Classical Heisenberg spins on the square lattice, with J₁, J₄ and J₅

The infinite square lattice consists of the integer points (x, y), with metric R² = x² + y². Each site has a classical unit vector S in three dimensions, and H = Σ J Sᵢ·Sⱼ, counting each pair once, with couplings labelled by symmetry class.

class | R² | example | pairs per site
1 | 1 | (0,0) to (1,0) | 2
4 | 5 | (0,0) to (2,1) | 4
5 | 8 | (0,0) to (2,2) | 2

Bound the ground-state energy per site, E₀, for (J₁, J₄, J₅) = (8, 1, 1), (5, −3, −4), (−5, 4, −2) and (−3, −3, 2).

Decimal bounds are rounded outwards (lower ones down, upper ones up). Gaps come from the printed bounds.

The Luttinger–Tisza method relaxes |S| = 1 on every site to ⟨|S|²⟩ = 1 on average. The energy is then a quadratic form in Fourier modes, so E₀ ≥ min λ(k), where λ is Λ = ½ Σ J e^(ik·r), summed over the separations r. Here k·r = ux + vy.
Λ = J₁(cos u + cos v) + 2J₄(cos 2u cos v + cos u cos 2v) + 2J₅ cos 2u cos 2v

Symmetric points of the zone give:
k₁ = (0°, 0°): 2J₁ + 4J₄ + 2J₅
k₂ = (180°, 0°): 2J₅
k₃ = (180°, 180°): 2J₅ − 2J₁ − 4J₄

For (8, 1, 1), in terms of each class's mean C = ⟨Sᵢ·Sⱼ⟩, the energy per site is E = 16C₁ + 4C₄ + 2C₅ ≥ −22. A squared sum of the spins a, b, c, … of a cluster is never negative, and averaging it over the cluster's symmetry images constrains these means. Brackets give the classes of its pairs. Elaborate squares can do better than simple ones, but are listed only where they match the best bound from λ.
On the triangle a (0,0), b (1,0), c (2,2) [ab in class 1; bc in 4; ac in 5], ⟨|a + 2b + c|²⟩ = 6 + 4C₁ + 4C₄ + 2C₅, so L₁ = 3 + 2C₁ + 2C₄ + C₅ ≥ 0. So E + 18 = 2L₁ + 12(1 + C₁) ≥ 0.
In floating point, λ = 22, 2, −18 at the symmetric points. The least found is −18, at k₃.
Collinear spins at azimuth k·r on the site at r, with k = (180°, 180°), all at polar angle 90° (as whenever none is given), have C = (−1, −1, 1) and E = −18. So E₀ = −18. Relative to the size of the upper bound, the gaps were 22% (bonds) and 0 (squares). The lower bound used only ⟨|S|²⟩ = 1, so it holds for every mode. The uniform mode has eigenvalue 22, so at magnetization M, E ≥ −18 + 40M², and a field h ≥ 80, which adds −hM, saturates the spins.

For (5, −3, −4), E = 10C₁ − 12C₄ − 8C₅ ≥ −30.
On the 5-site cluster a (0,0), b (1,0), c (0,1), d (1,1), e (2,2) [ab, ac, bd, cd in 1; ad, bc, de in a further class 2, with R² = 2; be, ce in 4; ae in 5], ⟨|a + b + c + d − 2e|²⟩ = 8 + 8C₁ − 8C₄ − 4C₅, so L₂ = 2 + 2C₁ − 2C₄ − C₅ ≥ 0.
On a (0,0), b (2,0), c (0,1), d (2,2) [ac in 1; ab, bd in a further class 3, with R² = 4; bc, cd in 4; ad in 5], ⟨|a − b + c − d|²⟩ = 4 + 2C₁ − 4C₄ − 2C₅, so L₃ = 2 + C₁ − 2C₄ − C₅ ≥ 0.
On a (0,0), b (1,0), c (2,0), d (0,2), e (2,2) [ab, bc in 1; ac, ad, ce, de in 3; bd, be in 4; ae, cd in 5], L₄ = ⟨|a + b + c − d − e|²⟩ = 5 + 4C₁ − 4C₄ − 4C₅ ≥ 0. So E + 13 = 2L₂ + 2L₃ + L₄ ≥ 0.
Here λ = −10, −8, −6 at the symmetric points. A numerical search suggests the line k = (q, q). Along it, with t = cos q, λ = −32t⁴ − 24t³ + 32t² + 22t − 8, which is least at t = −0.2969. The least found is −11.3315, at k = (107.3°, 107.3°). A grid of N steps along each reciprocal period misses at most B(2π/N)²/8, where B sums bounds on Λ's second derivatives in those phases. With B = 134, the grids N = 8, 64, 8192 (refined only where needed, in interval arithmetic) have the least λ = −10, −11.3299, −11.3315, and so prove E₀ ≥ −20.4, −11.50, −11.3316.
Coplanar spins with k = (107.3°, 107.3°) have C = (−0.297375, 0.244780, 0.677553) and E ≤ −11.3315. So −11.3316 ≤ E₀ ≤ −11.3315. The gaps were 165% (bonds), 15% (squares) and 0.00088% (Luttinger–Tisza, all from the grid and rounding).

For (−5, 4, −2), E = −10C₁ + 16C₄ − 4C₅ ≥ −30.
On a (−1,−1), b (0,0), c (1,0), d (0,1) [bc, bd in 1; ab, cd in 2; ac, ad in 4], ⟨|a − b + c + d|²⟩ = 4 − 4C₁ + 4C₄, so L₅ = 1 − C₁ + C₄ ≥ 0.
On the sites of L₃, L₆ = ⟨|b + 2c + d − a|²⟩ = 7 − 4C₁ + 8C₄ − 2C₅ ≥ 0.
On the sites of L₄, L₇ = ⟨|b + d + e − a − c|²⟩ = 5 − 4C₁ + 4C₄ − 4C₅ ≥ 0. So E + 59/4 = 3L₅ + (3/2)L₆ + (1/4)L₇ ≥ 0.
Here λ = 2, −4, −10 at the symmetric points. A numerical search suggests the line k = (q, q). Along it, with t = cos q, λ = −16t⁴ + 32t³ + 16t² − 26t − 4, which is least at t = 0.4247. The least found is −10.2255, at k = (64.9°, 64.9°). With B = 122, the grids N = 8, 64, 8192 have the least λ = −10, −10.2093, −10.2255, and so prove E₀ ≥ −19.5, −10.36, −10.2256.
Coplanar spins with k = (64.9°, 64.9°) have C = (0.4241994, −0.2715342, 0.4097404) and E ≤ −10.2255. So −10.2256 ≤ E₀ ≤ −10.2255. The gaps were 193% (bonds), 44% (squares) and 0.00098% (Luttinger–Tisza, all from the grid and rounding).

For (−3, −3, 2), E = −6C₁ − 12C₄ + 4C₅ ≥ −22.
On the sites of L₁, ⟨|3b − a − 2c|²⟩ = 14 − 6C₁ − 12C₄ + 4C₅, so L₈ = 7 − 3C₁ − 6C₄ + 2C₅ ≥ 0. So E + 14 = 2L₈ ≥ 0.
Here λ = −14, 4, 22 at the symmetric points. The least found is −14, at k₁.
Collinear spins with k = (0°, 0°) have C = (1, 1, 1) and E = −14. So E₀ = −14. The gaps were 57% (bonds) and 0 (squares).